Contact forces on a line: energy bounds for AABBC with masses 6 : 4 : 1

Particles on a continuous line, at zero total momentum, have H = Σpᵢ²/2mᵢ − Σgᵢⱼ δ(xᵢ − xⱼ), with ħ = 1, masses m_A = 6, m_B = 4 and m_C = 1, and couplings g_AA = 0, g_AB = 1, g_AC = 2, g_BB = 1 and g_BC = 2. Like particles are bosons. Bound the bottom E of the spectrum of AABBC, and test its stability.

Bounds given as decimals are rounded outwards (lower ones down, upper ones up), and decimal values of ε down. Percentages come from the printed numbers.

Pairs. If the kinetic energy is shared out as Σaᵢⱼpᵢⱼ², with pᵢⱼ conjugate to xᵢ − xⱼ, each attractive pair contributes at least −g²/4a. With μ the reduced mass, the naive a = 1/(8μ) drops the pairs' overall motion, and Hall and Post's a = (mᵢ + mⱼ)/(2μΣm) does not. Their optimized version also mixes spectators' momenta into each pᵢⱼ (particles are numbered alphabetically). Percentages are gaps to the best upper bound, relative to its size.
The attractive pairs AB, AC, BB and BC get a = (5/96, 7/48, 1/16, 5/32) and E ≥ 4 × (−24/5) + 2 × (−48/7) − 4 + 2 × (−32/5) = −348/7 (103%), or a = (25/252, 7/36, 2/21, 25/168) and E ≥ 4 × (−63/25) + 2 × (−36/7) − 21/8 + 2 × (−168/25) ≥ −36.44 (49%). With p₁₃ = (p₁ − p₃)/2 − (3/76)p₂ + (3/152)p₄ + (1/76)p₅, p₁₅ = (p₁ − p₅)/2 + (17/116)p₂ + (21/116)(p₃ + p₄), p₃₄ = (p₃ − p₄)/2 and p₃₅ = (p₃ − p₅)/2 + (10/59)(p₁ + p₂) + (39/236)p₄, the shares can be a = (0.09305, 0.2327, 0.09728, 0.2327), rounded down, and E ≥ −30.51 (24%).

Orderings. Cut space into the orderings of the particles, and split each contact's g into shares y and y′ for the two orderings that meet there. In one ordering, give the particles numbers u that step up by y from left to right. Completing the squares |∂ᵢΨ + 2mᵢuᵢΨ|², with Σmu shifted to 0, absorbs those shares and leaves the energy ε = −2[Σmu² − (Σmu)²/Σm], so E ≥ min ε. One choice is y = g/2. Another is Barta's, 2mᵢuᵢ = −∂ᵢ ln ψ for ψ = exp(−Σκᵢⱼ|xᵢ − xⱼ|) with κ = μg, and then ε is ψ's local energy. Mirror images are counted together.
Here κ = 0 (AA), 12/5 (AB), 12/7 (AC), 2 (BB) and 8/5 (BC).
ordering | ε for y = g/2 | 2mu from ψ | its ε
AABBC | −250/21 | −228/35, −228/35, 6/5, 26/5, 232/35 | −32.61
AABCB | −274/7 | −228/35, −228/35, 6/5, 24/7, 42/5 | −21.96
AACBB | −1042/21 | −228/35, −228/35, 8/35, 22/5, 42/5 | −18.34
ABABC | −130/7 | −228/35, −18/5, −12/7, 26/5, 232/35 | −30.76
ABACB | −1006/21 | −228/35, −18/5, −12/7, 24/7, 42/5 | −20.10
ABBAC | −61/3 | −228/35, −18/5, 2/5, 108/35, 232/35 | −1369/49
ABBCA | −1294/21 | −228/35, −18/5, 2/5, 16/5, 228/35 | −13.84
ABCAB | −1363/21 | −228/35, −18/5, 0, 12/7, 42/5 | −14.23
ABCBA | −70 | −228/35, −18/5, 0, 18/5, 228/35 | −10.32
ACABB | −166/3 | −228/35, −16/5, −108/35, 22/5, 42/5 | −20.69
ACBAB | −403/7 | −228/35, −16/5, −2/5, 12/7, 42/5 | −17.75
BAABC | −58/7 | −42/5, −12/7, −12/7, 26/5, 232/35 | −34.66
BAACB | −94/3 | −42/5, −12/7, −12/7, 24/7, 42/5 | −24.01
BABAC | −376/21 | −42/5, −12/7, 2/5, 108/35, 232/35 | −31.85
BACAB | −60 | −42/5, −12/7, 0, 12/7, 42/5 | −18.13
BBAAC | −202/21 | −42/5, −22/5, 108/35, 108/35, 232/35 | −1705/49
Halving is limited by ABCBA, where u = (0, 1/2, 3/2, 5/2, 3) and E ≥ −2[329/4 − (63/2)²/21] = −70 (185%). Barta's choice is limited by BBAAC, and gives E ≥ −1705/49 (42%).

Best shares. Maximizing min ε, with y + y′ ≥ g at each contact, is a convex problem, whose solution is rounded here. The last column compares its multipliers with the orderings' probabilities in the best one-term trial state, each rounded so that they add up to 1.
ordering | y | ε | probability
AABBC | 0, 0.621, 0.5, 2.192 | −25.03 | 0.085 / 0.074
AABCB | 0, 0.606, 1.428, −0.192 | −25.04 | 0.047 / 0.048
AACBB | 0, 0.758, 0.572, 0.5 | −25.00 | 0.041 / 0.044
ABABC | 0.221, 0.379, 0.652, 2.191 | −25.03 | 0.095 / 0.086
ABACB | 0.205, 0.394, 1.557, −0.191 | −25.00 | 0.053 / 0.056
ABBAC | 0.268, 0.5, 0.348, 2.372 | −25.02 | 0.094 / 0.094
ABBCA | 0.277, 0.5, 1.374, −0.372 | −25.02 | 0.046 / 0.065
ABCAB | 0.221, 0.616, 0.443, 0.743 | −25.05 | 0.047 / 0.056
ABCBA | 0.257, 0.626, 0.626, 0.257 | −24.99 | 0.021 / 0.030
ACABB | −0.457, 1.242, 0.677, 0.5 | −25.03 | 0.049 / 0.057
ACBAB | −0.414, 1.384, 0.323, 0.723 | −25.02 | 0.051 / 0.061
BAABC | 0.779, 0, 0.709, 2.188 | −25.01 | 0.097 / 0.081
BAACB | 0.795, 0, 1.619, −0.188 | −25.04 | 0.055 / 0.053
BABAC | 0.732, 0.299, 0.291, 2.414 | −25.03 | 0.101 / 0.088
BACAB | 0.779, 0.381, 0.381, 0.779 | −25.02 | 0.025 / 0.026
BBAAC | 0.5, 0.701, 0, 2.457 | −25.02 | 0.093 / 0.081
So E ≥ −25.05, and with six decimals in y, E ≥ −25.02 (2.0%, 0.09 s).

Upper bounds. The state exp(−Σ c × gap between neighbours) is continuous if each rate c depends only on the two groups that the gap separates, and an ordering then has weight Π1/c, as does its mirror image.
Barta's ψ has c = 228/35 (A|ABBC), 42/5 (B|AABC), 232/35 (C|AABB), 456/35 (AA|BBC), 354/35 (AB|ABC), 68/7 (AC|ABB), 64/5 (BB|AAC) and 414/35 (BC|AAB), and the weighted mean of its unrounded ε gives E ≤ −23.53. Rates (8.2, 8.7, 5.7, 14, 12, 11, 13, 12) give −24.32, and a sum of six such terms gives −24.52 (8.9 s).

Result. The same method bounds the fragments, whose energies are the break-up thresholds. For the whole cluster, −25.02 ≤ E ≤ −24.52. The thresholds obey E(ABBC) ≥ −14.58, E(AABC) ≥ −12.33, E(AABB) ≥ −8.72 and E(ABC) + E(AB) ≥ −7.51, and the rest are no lower than the last, so AABBC is stable by at least 9.9.